A ground-state bootstrap for a spin-½ chain with XIZ, ZIX, XX and X terms

Each site n ∈ ℤ has a spin ½, with Pauli matrices Xₙ, Yₙ, Zₙ, and

H = Σₙ [XₙZₙ₊₂ + ZₙXₙ₊₂ + 2 XₙXₙ₊₁ + 0.5 Xₙ].

Without a trial state, bound ⟨XₙZₙ₊₂⟩ and the energy per site, e, in every translation-invariant ground state.

Bounds are rounded outwards (lower ones down, upper ones up). Widths and percentages come from the printed bounds.

A ground state is stationary and no local operator A can lower its energy, so ⟨[H, A]⟩ = 0 and ⟨A†[H, A]⟩ ≥ 0. Here

[H, Xₙ] = 2i(Xₙ₋₂Yₙ + YₙXₙ₊₂),
[H, Yₙ] = 2i(0.5Zₙ + 2Xₙ₋₁Zₙ + 2ZₙXₙ₊₁ − Xₙ₋₂Xₙ + Zₙ₋₂Zₙ − XₙXₙ₊₂ + ZₙZₙ₊₂),
[H, Zₙ] = 2i(−0.5Yₙ − 2Xₙ₋₁Yₙ − 2YₙXₙ₊₁ − Zₙ₋₂Yₙ − YₙZₙ₊₂).

A semidefinite program over locally translation-invariant density matrices on four spins gives only ⟨XₙZₙ₊₂⟩ ≤ 1. Each line adds one equation, or the real part of one inequality, rescaled and with its strings translated to the origin. It was picked for its gain and brevity, from up to 12 violated ones tried at that step. Its value at the previous optimum and the program's new bound follow.
- A = Z₂ + 2iX₁Y₂: ⟨9X₁ + 40X₁X₂ + 8Z₁X₂ + 16X₁X₃ + 26X₁Z₃ + 26Z₁X₃ + 8X₁Z₄⟩ ≤ −16 (was 26.00), and now ⟨XₙZₙ₊₂⟩ ≤ 0.802.
- A = Y₂ − iX₁Z₂: ⟨X₁ + 4X₁X₂ + Z₁X₂ + 2X₁X₃ + 2X₁Z₃ + 2Z₁X₃ + X₁Z₄⟩ ≤ −2 (was −1.59), and now ⟨XₙZₙ₊₂⟩ ≤ 0.640.
- A = X₁Y₂: ⟨4Z₁ + X₁Z₂ − 2X₁X₂X₃ + 4X₁Z₂X₃ + 2Y₁Y₂X₃ + 2Z₁X₂Z₃ − 2X₁X₂X₄ + 2X₁Z₂Z₄ + 2X₁Y₃Y₄⟩ = 0 (was −0.45), and now ⟨XₙZₙ₊₂⟩ ≤ 0.607.
- A = X₁ + Z₁ + iY₁X₂: ⟨4X₁ − Z₁ + 12X₁X₂ − 4Z₁X₂ + 4X₁X₃ + 10X₁Z₃ + 10Z₁X₃ − 4Z₁Z₃ − 4X₁X₄ + 4Z₁X₄⟩ ≤ −8 (was −7.14), and now ⟨XₙZₙ₊₂⟩ ≤ 0.592.

Starting afresh from e ≤ 2.960:
- A = 2Z₁Y₂ − iZ₁Z₂: ⟨13X₁ + 8Z₁ + 22X₁X₂ + 14X₁Z₃ + 14Z₁X₃ + 8X₁X₂X₃ + 4X₁X₂Z₃ + 4Z₁X₃X₄⟩ ≤ −2 (was 53.70), and now e ≤ 1.274.
- A = Z₂ + 2iX₁Y₂: ⟨9X₁ + 40X₁X₂ + 8Z₁X₂ + 16X₁X₃ + 26X₁Z₃ + 26Z₁X₃ + 8X₁Z₄⟩ ≤ −16 (was 44.36), and now e ≤ 0.128.
- A = X₁ + 2iY₁Z₂ − 2iZ₁Y₂: ⟨32X₁X₂ − 8X₁Z₂ − 12Z₁X₂ − 32X₁X₃ + 25X₁Z₃ + 25Z₁X₃ − 12X₁Z₄ − 8Z₁X₄⟩ ≤ 0 (was 29.37), and now e ≤ −0.082.
The short conditions tried left ⟨XₙZₙ₊₂⟩ ≥ −1 almost or wholly unchanged.

The state may be averaged over complex conjugation and over the Pauli strings that commute with H, which settles many equations. With the remaining ones that fit the window (for single strings A within it), and the inequalities of all A on k adjacent spins, the bounds are as follows. Widths are those of e, relative to the estimate |e| ≈ 2.45969 from the trial state below.

spins | k | equations | ⟨XₙZₙ₊₂⟩ | e | width / |e| | time
3 | 1 | 1 | −1 to 0.985 | −2.631 to 0.001 | 107% | 0.07 s
4 | 2 | 5 | −0.997 to 0.408 | −2.622 to −0.680 | 79% | 0.1 s
5 | 3 | 22 | −0.516 to 0.053 | −2.46520 to −1.185 | 52% | 2 s
6 | 3 | 94 | −0.459 to −0.018 | −2.461 to −1.256 | 49% | 22 s

A matrix-product state of bond dimension 32 has ⟨XₙZₙ₊₂⟩ = −0.4126 and proves e ≤ −2.45969. On five spins:

conditions | ⟨XₙZₙ₊₂⟩
equations only | −0.634 to 0.630
equations, k = 1 | −0.634 to 0.489
equations, k = 2 | −0.624 to 0.288
equations, k = 3 | −0.516 to 0.053
e ≤ −2.45969 only | −0.465 to −0.383
equations, k = 3, e ≤ −2.45969 | −0.432 to −0.410

The interval from commutators, of width 0.569, is 6.9 times wider than the one from the trial energy, of width 0.082. On five spins positivity alone gives e ≥ −2.46547, and commutators raise that to −2.46520, closing about 5% of its gap to −2.45969. Without a trial state, the best bounds are −0.459 ≤ ⟨XₙZₙ₊₂⟩ ≤ −0.018 and −2.461 ≤ e ≤ −1.256. They come from the first table's row for six spins. The programs' certificates are not printed.